Building Bazley's bound for ¹Σ⁺, ³Σ⁺ and ³Π in LiHeH₂⁵⁺ (line, R = 2.5 bohr)

Two electrons move in the continuum around fixed nuclei: H(1), Li, He and H(2) lie on a line in that order, with spacing R, where R = 2.5. In atomic units Ĥ = h₁ + h₂ + 1/r₁₂, with h = −∇²/2 − 1/r_H(1) − 3/r_Li − 2/r_He − 1/r_H(2). Energies omit the nuclear repulsion, 2/2.5 + 3/2.5 + 6/2.5 + 2/5 + 3/5 + 1/7.5 ≈ 5.533. The point group is C∞v, of whose rotations about the z axis only multiples of 45° are used to sort the states. In each of the sectors ¹Σ⁺ (totally symmetric), ³Σ⁺ and ³Π (transforming like x), the levels are E₀ ≤ E₁ ≤ …, with each multiplet counted once. Which configurations carry the lower bound on E₀?

Bounds are rounded outwards (lower ones down, upper ones up). Gaps and percentages come from the printed numbers.

The states of h below −1.21 are counted by the eigenvalues above 1 of its Birman–Schwinger kernel. Expanding that in 2024 Sturmians, with a bound on the rest, shows that eigenvalue number 24 is at most 0.982, so there are only 23: 9×σ + 5×π + 2×δ. Gaussian orbitals |i⟩ approximate those, and 5×σ + 2×π more, marked °, allow for correlation. Bounds on their residuals prove h ≥ Σ eᵢ|i⟩⟨i| − 1.21(1 − P), where P projects on all 32. These are the main ones used below, with their radius about the centre of charge, their mean inverse distance from each kind of centre (which shows where they sit) and their e:

orbital | √⟨r²⟩ | ⟨1/r_H(1)⟩ | ⟨1/r_Li⟩ | ⟨1/r_He⟩ | ⟨1/r_H(2)⟩ | e
1σ | 1.21 | 0.40 | 3.00 | 0.40 | 0.20 | −5.907
2σ | 1.58 | 0.21 | 0.43 | 1.97 | 0.39 | −3.822
3σ | 2.03 | 0.47 | 0.76 | 0.59 | 0.25 | −2.571
1π | 1.85 | 0.33 | 0.77 | 0.43 | 0.21 | −2.449
4σ | 2.5 | 0.59 | 0.77 | 0.40 | 0.21 | −2.437
5σ | 3.4 | 0.18 | 0.28 | 0.58 | 0.88 | −2.074
2π | 2.4 | 0.26 | 0.46 | 0.59 | 0.31 | −1.949
6σ | 3.3 | 0.82 | 0.52 | 0.31 | 0.25 | −1.838
7σ | 3.2 | 0.26 | 0.39 | 0.47 | 0.45 | −1.612
3π | 3.4 | 0.38 | 0.41 | 0.32 | 0.23 | −1.510
8σ | 3.6 | 0.39 | 0.46 | 0.35 | 0.21 | −1.428
4π | 3.4 | 0.24 | 0.39 | 0.34 | 0.27 | −1.379
9σ | 4.1 | 0.19 | 0.33 | 0.45 | 0.45 | −1.268
12σ° | 2.9 | 0.52 | 0.54 | 1.61 | 0.37 | −0.824
6π° | 2.6 | 0.22 | 0.47 | 0.94 | 0.30 | −0.592
7π° | 2.4 | 0.34 | 1.27 | 0.42 | 0.22 | −0.536
13σ° | 2.4 | 0.44 | 2.49 | 0.43 | 0.21 | −0.370

Without repulsion a configuration has its bare energy, the sum of its e. A state with an electron outside P is only known to lie above −5.907 − 1.21 = −7.117, a ceiling on every bound from these orbitals. Bazley's projection restores part of the repulsion: by Cauchy–Schwarz, 1/r₁₂ is at least the operator that is (Q r₁₂ Q)⁻¹ on a set Q of configurations and 0 elsewhere, so that replacement lowers every level. A bound is set either by an eigenvalue of the matrix inside Q or by something left outside. Q starts from the lowest configuration. Each later step adds the lowest one outside if that holds the bound down, and otherwise the one that gains most at that step. The first few give a certificate: with their bare energies D on a diagonal and a rounded matrix M ≥ Q r₁₂ Q, completing squares in D + M⁻¹ − x leaves as many negative ones as there are eigenvalues below x. That is done with the exact M⁻¹ and shown rounded, without terms under 0.0005, and rounding M and x can leave it a little below the table's row for the same configurations. The conclusions use each table's last row, and not these short certificates.

¹Σ⁺ has 14·15/2 (σ⊗σ) + 7·8/2 (π⊗π) + 2·3/2 (δ⊗δ) = 136 configurations. From above, 256 correlated Gaussians give −10.0895, which leaves 1.7245 to recover from bare (1σ)².

added to Q | its bare energy | bound set by | E₀ ≥ | recovered
(1σ)² | −5.907 − 5.907 = −11.814 | Q's matrix | −10.445 | 79.4%
1σ 4σ | −5.907 − 2.437 = −8.344 | Q's matrix | −10.411 | 81.4%
1σ 13σ° | −5.907 − 0.370 = −6.277 | Q's matrix | −10.380 | 83.2%
1σ 8σ | −5.907 − 1.428 = −7.335 | Q's matrix | −10.368 | 83.9%
1σ 7σ | −5.907 − 1.612 = −7.519 | Q's matrix | −10.357 | 84.5%
1σ 9σ | −5.907 − 1.268 = −7.175 | Q's matrix | −10.348 | 85.0%
1σ 12σ° | −5.907 − 0.824 = −6.731 | Q's matrix | −10.340 | 85.5%
all 136 |  | Q's matrix | −10.246 | 90.9%

For the first three, with x = −10.383:

rows of M | rows of M⁻¹, to four decimals | diagonal of D + M⁻¹ − x
0.731  −0.208  −0.148 | 1.4486  0.1702  0.1588 | 0.0176
−0.208  2.019  −0.267 | 0.1702  0.5262  0.1013 | 2.5652
−0.148  −0.267  1.636 | 0.1588  0.1013  0.6421 | 4.7481

The quadratic form is about 4.748(v₃ + 0.033v₁ + 0.021v₂)² + 2.563(v₂ + 0.065v₁)² + 0.0014v₁². Outside Q nothing is below 1σ 2σ at −9.729, so E₀ ≥ −10.383, against the table's −10.380.

³Σ⁺ has 14·13/2 (σ⊗σ) + 7·6/2 (π⊗π) + 2·1/2 (δ⊗δ) = 113 configurations. From above, 256 correlated Gaussians give −9.3040, which leaves 0.4250 to recover from bare 1σ 2σ.

added to Q | its bare energy | bound set by | E₀ ≥ | recovered
1σ 2σ | −5.907 − 3.822 = −9.729 | Q's matrix | −9.334 | 92.9%
1σ 3σ | −5.907 − 2.571 = −8.478 | Q's matrix | −9.329 | 94.1%
2σ 3σ | −3.822 − 2.571 = −6.393 | Q's matrix | −9.326 | 94.8%
1σ 4σ | −5.907 − 2.437 = −8.344 | Q's matrix | −9.324 | 95.3%
2σ 6σ | −3.822 − 1.838 = −5.660 | Q's matrix | −9.323 | 95.5%
1σ 7σ | −5.907 − 1.612 = −7.519 | Q's matrix | −9.322 | 95.8%
1σ 5σ | −5.907 − 2.074 = −7.981 | Q's matrix | −9.321 | 96.0%
all 113 |  | Q's matrix | −9.315 | 97.4%

For the first three, with x = −9.327:

rows of M | rows of M⁻¹, to four decimals | diagonal of D + M⁻¹ − x
2.528  −0.311  −0.228 | 0.4070  0.0680  0.0339 | 0.0050
−0.311  1.856  0.009 | 0.0680  0.5502  0.0039 | 1.3992
−0.228  0.009  2.718 | 0.0339  0.0039  0.3707 | 3.3047

The quadratic form is about 3.305(v₃ + 0.010v₁ + 0.001v₂)² + 1.399(v₂ + 0.049v₁)² + 0.0013v₁². Outside Q nothing is below 1σ 4σ at −8.344, so E₀ ≥ −9.327, against the table's −9.326.

³Π has 14·7 (σ⊗π) + 7·2 (π⊗δ) = 112 configurations. From above, 256 correlated Gaussians give −7.7360, which leaves 0.6200 to recover from bare 1σ 1π.

added to Q | its bare energy | bound set by | E₀ ≥ | recovered
1σ 1π | −5.907 − 2.449 = −8.356 | 1σ 2π | −7.856 | 80.6%
1σ 2π | −5.907 − 1.949 = −7.856 | Q's matrix | −7.786 | 91.9%
1σ 3π | −5.907 − 1.510 = −7.417 | Q's matrix | −7.780 | 92.9%
1σ 4π | −5.907 − 1.379 = −7.286 | Q's matrix | −7.775 | 93.7%
1σ 7π° | −5.907 − 0.536 = −6.443 | Q's matrix | −7.770 | 94.5%
1σ 6π° | −5.907 − 0.592 = −6.499 | Q's matrix | −7.768 | 94.8%
1π 4σ | −2.449 − 2.437 = −4.886 | Q's matrix | −7.765 | 95.3%
all 112 |  | Q's matrix | −7.752 | 97.4%

For the first three, with x = −7.781:

rows of M | rows of M⁻¹, to four decimals | diagonal of D + M⁻¹ − x
1.743  −0.377  0.339 | 0.6008  0.0743  −0.0565 | 0.0258
−0.377  2.748  −0.394 | 0.0743  0.3799  0.0403 | 0.3049
0.339  −0.394  3.089 | −0.0565  0.0403  0.3351 | 0.6991

The quadratic form is about 0.699(v₃ − 0.081v₁ + 0.058v₂)² + 0.303(v₂ + 0.256v₁)² + 0.0013v₁². Outside Q nothing is below 1σ 4π at −7.286, so E₀ ≥ −7.781, against the table's −7.780.

Taking out of the full Q every configuration with an orbital of one symmetry lowers the bounds by:

orbitals | ¹Σ⁺ | ³Σ⁺ | ³Π
σ | 1.568 (to bare (1σ)²) | 0.414 (to bare 1σ 2σ) | 0.604 (to bare 1σ 1π)
π | 0.033 | 0.001 | 0.604 (to bare 1σ 1π)
δ | under 0.001 | under 0.001 | 0.002

The full bounds took 33 s. In the vector that attains each (uncertified), the slack comes from the projected repulsion and from replacing h by e. Those two parts reach from the unrounded bound up to that vector's own true energy, and so need not add up to the gap to the Gaussians' upper bound. That gap is also given relative to the ionization energy (the ion's ground energy, from a separate trial function, less this level's upper bound: −5.902 + 10.089 = 4.187 for ¹Σ⁺, −5.902 + 9.304 = 3.402 for ³Σ⁺, −5.902 + 7.736 = 1.834 for ³Π).

sector | leading weights | true − projected repulsion | ⟨h₁ + h₂⟩ − bare | gap
¹Σ⁺ | (1σ)² 0.978, 1σ 4σ 0.0099, 1σ 2σ 0.0042 | 1.6418 − 1.4834 = 0.1584 | 0.0193 | 0.1565 (3.7%)
³Σ⁺ | 1σ 2σ 0.996, 1σ 3σ 0.0025, 1σ 4σ 0.00063 | 0.4103 − 0.4083 = 0.0020 | 0.0090 | 0.0110 (0.32%)
³Π | 1σ 1π 0.880, 1σ 2π 0.097, 1σ 3π 0.013 | 0.5410 − 0.5302 = 0.0108 | 0.0089 | 0.0160 (0.87%)